Testing second-order perturbation theory for a sextic potential in three dimensions

(a) A particle in three dimensions has H = −∇² + V with V = r⁶/80 + r⁴/5 + r² (ħ²/2m = 1). E₀ is its lowest energy. Let C be the energy through second order in P = r⁶/80 + r⁴/5. First order is too high and the second-order term is negative, which suggests E₀ ≥ C. Prove or refute this.
(b) As in (a), with V = r⁶/80 + r⁴/2 + r² and P = r⁶/80 + r⁴/2.

Bounds are rounded outwards (lower ones down, upper ones up), and in the proof C is rounded towards E₀. Gaps and percentages come from the rounded numbers as printed.

(a) The ground state has no node, so work among radial states. Here ∇²ψ = ψ″ + 2ψ′/r, with weight r².

Without P the state is φ = e^(−r²/2), at energy 3. Averaging over the normalized φ², ⟨rⁿ⁺²⟩/⟨rⁿ⟩ = (n + 3)/2, so ⟨r²⟩ = 3/2, ⟨r⁴⟩ = 15/4, ⟨r⁶⟩ = 105/8, ⟨r⁸⟩ = 945/16, ⟨r¹⁰⟩ = 10395/32 and ⟨r¹²⟩ = 135135/64. Then the first order is ⟨r⁶/80 + r⁴/5⟩ = 21/128 + 3/4 = 117/128. The correction gφ solves −∇²g + 2rg′ = −r⁶/80 − r⁴/5 + 117/128, and matching powers gives g = −r⁶/960 − 39r⁴/1280 − 39r²/256. The second order is
  ⟨g(P − 117/128)⟩ = ⟨−r¹²/76800 − 181r¹⁰/307200 − 819r⁸/102400 − 1209r⁶/40960 + 4563r⁴/163840 + 4563r²/32768⟩ = −9009/327680 − 125433/655360 − 154791/327680 − 25389/65536 + 13689/131072 + 13689/65536 = −125397/163840
so C = 3 + 117/128 − 125397/163840 < 3.1487.

For real W(r), integrating ‖ψ′ + Wψ‖² by parts gives H = A†A + U, with A = d/dr + W and U = V + div W − W², where div W = W′ + 2W/r (it is enough to treat ψ that vanish near r = 0). As A†A ≥ 0, E₀ ≥ inf U, and a number lies under U if the difference can be written with no negative term. With W = ar, U = r⁶/80 + r⁴/5 + (1 − a²)r² + 3a, and inf U is largest near a = 1.24. For W = 4r/3,
  div W = 4 and W² = 16r²/9
  U = r⁶/80 + r⁴/5 − 7r²/9 + 4
  U − 331/100 = r⁶/80 + r⁴/5 − 7r²/9 + 69/100 = (r² − 2)²(r²/80 + 5/144) + (31/144)(r² − 8/5)² ≥ 0
so E₀ ≥ 331/100 = 3.31. That exceeds C, so the claim is true here.

Upper bound. The mean energy of any trial state is at least E₀. The state ψ = e^(−ar²/2) has ⟨rⁿ⁺²⟩/⟨rⁿ⟩ = (n + 3)/(2a), and kinetic energy 3a/2. So ⟨H⟩ = 3a/2 + 21/(128a³) + 3/(4a²) + 3/(2a), which has a minimum near a = 1.38, and a = 4/3 gives E₀ ≤ 2 + 567/8192 + 27/64 + 9/8 = 29623/8192 < 3.6161.

A more flexible state does better. Take ψ = (1 + r²/4)φ with φ = e^(−7r²/8), so that ψ′/φ = −7r³/16 − 5r/4. Averaging over the normalized φ², ⟨rⁿ⁺²⟩/⟨rⁿ⟩ = 2(n + 3)/7, so ⟨r²⟩ = 6/7, ⟨r⁴⟩ = 60/49, ⟨r⁶⟩ = 120/49, ⟨r⁸⟩ = 2160/343 and ⟨r¹⁰⟩ = 47520/2401. Then
  norm = ⟨r⁴/16 + r²/2 + 1⟩ = 15/196 + 3/7 + 1 = 295/196
  kinetic = ⟨49r⁶/256 + 35r⁴/32 + 25r²/16⟩ = 15/32 + 75/56 + 75/56 = 705/224
  potential = ⟨r¹⁰/1280 + 3r⁸/160 + 7r⁶/40 + 7r⁴/10 + r²⟩ = 297/19208 + 81/686 + 3/7 + 6/7 + 6/7 = 43725/19208
and E₀ ≤ (705/224 + 43725/19208)/(295/196) = 83343/23128 < 3.6036.

So 3.3100 ≤ E₀ ≤ 3.6036, a gap of 8.2% of the zero-point energy. Numerically (uncertified) E₀ ≈ 3.60028. On the same scale the lower bound misses it by 8.1%, and the upper bounds 3.6161 and 3.6036 by 0.44% and 0.092%. C ≈ 3.14870 lies below the numerical E₀ by 13% of that scale.

(b) Without P the state is φ = e^(−r²/2), at energy 3. Averaging over the normalized φ², ⟨rⁿ⁺²⟩/⟨rⁿ⟩ = (n + 3)/2, so ⟨r²⟩ = 3/2, ⟨r⁴⟩ = 15/4, ⟨r⁶⟩ = 105/8, ⟨r⁸⟩ = 945/16, ⟨r¹⁰⟩ = 10395/32 and ⟨r¹²⟩ = 135135/64. Then the first order is ⟨r⁶/80 + r⁴/2⟩ = 21/128 + 15/8 = 261/128. The correction gφ solves −∇²g + 2rg′ = −r⁶/80 − r⁴/2 + 261/128, and matching powers gives g = −r⁶/960 − 87r⁴/1280 − 87r²/256. The second order is
  ⟨g(P − 261/128)⟩ = ⟨−r¹²/76800 − 421r¹⁰/307200 − 783r⁸/20480 − 6873r⁶/40960 + 22707r⁴/163840 + 22707r²/32768⟩ = −9009/327680 − 291753/655360 − 147987/65536 − 144333/65536 + 68121/131072 + 68121/65536 = −552789/163840
so C = 3 + 261/128 − 552789/163840 < 1.6652.

With W = ar, U = r⁶/80 + r⁴/2 + (1 − a²)r² + 3a, and inf U is largest near a = 1.44. For W = 3r/2,
  div W = 9/2 and W² = 9r²/4
  U = r⁶/80 + r⁴/2 − 5r²/4 + 9/2
  U − 119/32 = r⁶/80 + r⁴/2 − 5r²/4 + 25/32 = (1/2)(r² − 5/4)² + r⁶/80 ≥ 0
so E₀ ≥ 119/32 > 3.7187. That exceeds C, so the claim is true here.

Upper bound. The state ψ = e^(−ar²/2) has ⟨rⁿ⁺²⟩/⟨rⁿ⟩ = (n + 3)/(2a), and kinetic energy 3a/2. So ⟨H⟩ = 3a/2 + 21/(128a³) + 15/(8a²) + 3/(2a), which has a minimum near a = 1.63, and a = 5/3 gives E₀ ≤ 5/2 + 567/16000 + 27/40 + 9/10 = 65767/16000 < 4.1105.

A more flexible state does better. Take ψ = (1 + r²/2)φ with φ = e^(−9r²/8), so that ψ′/φ = −9r³/8 − 5r/4. Averaging over the normalized φ², ⟨rⁿ⁺²⟩/⟨rⁿ⟩ = 2(n + 3)/9, so ⟨r²⟩ = 2/3, ⟨r⁴⟩ = 20/27, ⟨r⁶⟩ = 280/243, ⟨r⁸⟩ = 560/243 and ⟨r¹⁰⟩ = 12320/2187. Then
  norm = ⟨r⁴/4 + r² + 1⟩ = 5/27 + 2/3 + 1 = 50/27
  kinetic = ⟨81r⁶/64 + 45r⁴/16 + 25r²/16⟩ = 35/24 + 25/12 + 25/24 = 55/12
  potential = ⟨r¹⁰/320 + 11r⁸/80 + 61r⁶/80 + 3r⁴/2 + r²⟩ = 77/4374 + 77/243 + 427/486 + 10/9 + 2/3 = 6541/2187
and E₀ ≤ (55/12 + 6541/2187)/(50/27) = 66259/16200 < 4.0901.

So 3.7187 ≤ E₀ ≤ 4.0901, a gap of 9.1% of the zero-point energy. Numerically (uncertified) E₀ ≈ 4.08741. On the same scale the lower bound misses it by 9.0%, and the upper bounds 4.1105 and 4.0901 by 0.56% and 0.066%. C ≈ 1.66511 lies below the numerical E₀ by 59% of that scale.